Weighted Anderson clusters for a spin-(½, 1, 1, ½, ½) Heisenberg strip with five sites, two squares and one pendant spin per cell

Each cell n ∈ ℤ has spins aₙ, bₙ, cₙ, dₙ and fₙ of lengths ½, 1, 1, ½ and ½ (ħ = 1), and

H = Σₙ [aₙ·cₙ + aₙ·dₙ + dₙ·aₙ₊₁ + bₙ·dₙ + dₙ·bₙ₊₁ + bₙ·fₙ + fₙ·bₙ₊₁].

Bound the ground-state energy per cell, e, by sharing each coupling among its copies in a finite cluster, equally and then optimally.

Gaps and percentage ranges come from the printed, rounded bounds, and the ranges are rounded outwards (lower ends down, upper ends up).

If the translates of K add up to H, then e is at least K's lowest level. All bounds are verified and rounded outwards. On the consecutive sites f₁, a₂, b₂, c₂, d₂, f₂, a₃, b₃ (written f₁…b₃), equal shares give

K = a₂·c₂ + a₂·d₂ + d₂·a₃ + b₂·d₂ + d₂·b₃ + b₂·f₂ + (1/2) (f₁·b₂ + f₂·b₃).

The lowest sectors of K begin at −4.430 for total spin ½ (43 multiplets), −4.316 for 3/2 (59), −3.777 for 5/2 (46) and −2.538 for 7/2 (23). So e ≥ −4.430.

The lowest multiplet has ⟨f₁·b₂⟩ = −0.87 and ⟨f₂·b₃⟩ = −0.62. To first order, moving part of a positive coupling to a copy with a higher mean raises the level. Optimizing and rounding gives

K = a₂·c₂ + a₂·d₂ + d₂·a₃ + b₂·d₂ + d₂·b₃ + b₂·f₂ + f₂·b₃.

The lowest sectors of K begin at −4.380 for total spin ½, −4.380 for 3/2, −4.252 for 5/2 and −3.028 for 7/2. So e ≥ −4.380. These shares leave f₁ out altogether.

Matrix-product states of bond dimension χ give e ≤ −3.466 (χ = 2), −4.002 (χ = 4), −4.051 (χ = 8), −4.070 (χ = 16), −4.071 (χ = 32) and −4.072 (χ = 48). For 9 of the 19 clusters tried, picked by their results, the table has the lower bound with equal shares, that level's total spin, and the bound with optimized shares. A gap is the distance to −4.072 as a fraction of |e| ≈ 4.072.

cluster | spins | states | equal shares | total spin | gap | optimized | gap | time
a₁…b₂ | 7 | 432 | −4.380 | 1 | 7.6% | −4.380 | 7.6% | 0.01 s
a₁…c₂ | 8 | 1296 | −4.344 | 0 | 6.7% | −4.344 | 6.7% | 0.01 s
a₁…d₂ | 9 | 2592 | −4.402 | ½ | 8.1% | −4.312 | 5.9% | 0.07 s
a₁…f₂ | 10 | 5184 | −4.317 | 1 | 6.0% | −4.266 | 4.8% | 0.1 s
b₁…a₃ | 10 | 5184 | −4.440 | 1 | 9.0% | −4.349 | 6.8% | 0.1 s
c₁…b₃ | 10 | 5184 | −4.329 | 1 | 6.3% | −4.316 | 6.0% | 0.1 s
d₁…c₃ | 10 | 5184 | −4.317 | 1 | 6.0% | −4.266 | 4.8% | 0.1 s
f₁…d₃ | 10 | 5184 | −4.510 | 1 | 11% | −4.283 | 5.2% | 0.2 s
d₁…d₃ | 11 | 10368 | −4.337 | 3/2 | 6.5% | −4.232 | 3.9% | 0.4 s

So −4.232 ≤ e ≤ −4.072. The lower bound comes from the row d₁…d₃, whose shares are listed below. The cluster b₁…a₃, which cuts a₁·c₁, a₁·d₁, d₀·b₁, f₀·b₁ on the left and a₃·c₃, a₃·d₃, d₂·b₃, f₂·b₃ on the right, leaves an optimized gap of 0.277, which is 1.4 times the 0.194 of a₁…f₂, which cuts d₀·a₁, d₀·b₁, f₀·b₁ on the left and d₂·a₃, d₂·b₃, f₂·b₃ on the right. On a₁…d₂ optimizing gains 0.090. With the rest kept equal, reweighting aₙ·cₙ alone recovers 30% of the unrounded gain; aₙ·dₙ alone, 25%; bₙ·dₙ alone, 48% (separate gains need not add up).

On d₁…d₃, the rounded shares below, listed from left to right, prove e ≥ −4.232. At the optimum, some state of the lowest level gives all copies of a term one mean. The means are uncertified.

term | copies' means at equal shares | new shares | common mean at the optimum | trial state
aₙ·cₙ | −0.84, −0.87 | 0.52, 0.48 | −0.897 | −0.897
aₙ·dₙ | −0.24, −0.27 | 0.81, 0.19 | −0.246 | −0.237
dₙ·aₙ₊₁ | −0.32, −0.24 | 0.21, 0.79 | −0.241 | −0.237
bₙ·dₙ | −0.56, −0.88 | 0.87, 0.13 | −0.672 | −0.650
dₙ·bₙ₊₁ | −0.69, −0.73 | 0.29, 0.71 | −0.695 | −0.650
bₙ·fₙ | −0.82 | 1 | −0.772 | −0.701
fₙ·bₙ₊₁ | −0.79, −0.59 | 0.28, 0.72 | −0.709 | −0.701

The classical energy is −3, so fluctuations deepen it by 35.7 to 41.1%. Linear spin-wave theory gives −3.9757, above [−4.232, −4.072].

With coupling J on fₙ·bₙ₊₁, the cluster f₁…b₃ has these rounded best shares. The upper bounds use χ ≤ 16.

J | equal-share bound | shares of fₙ·bₙ₊₁ | e ≥ | e ≤
0.25 | −3.937 | 0, 0.25 | −3.914 | −3.645
0.5 | −4.084 | 0, 0.5 | −4.044 | −3.761
1.5 | −4.821 | 0.25, 1.25 | −4.766 | −4.450
2 | −5.241 | 0.25, 1.75 | −5.191 | −4.872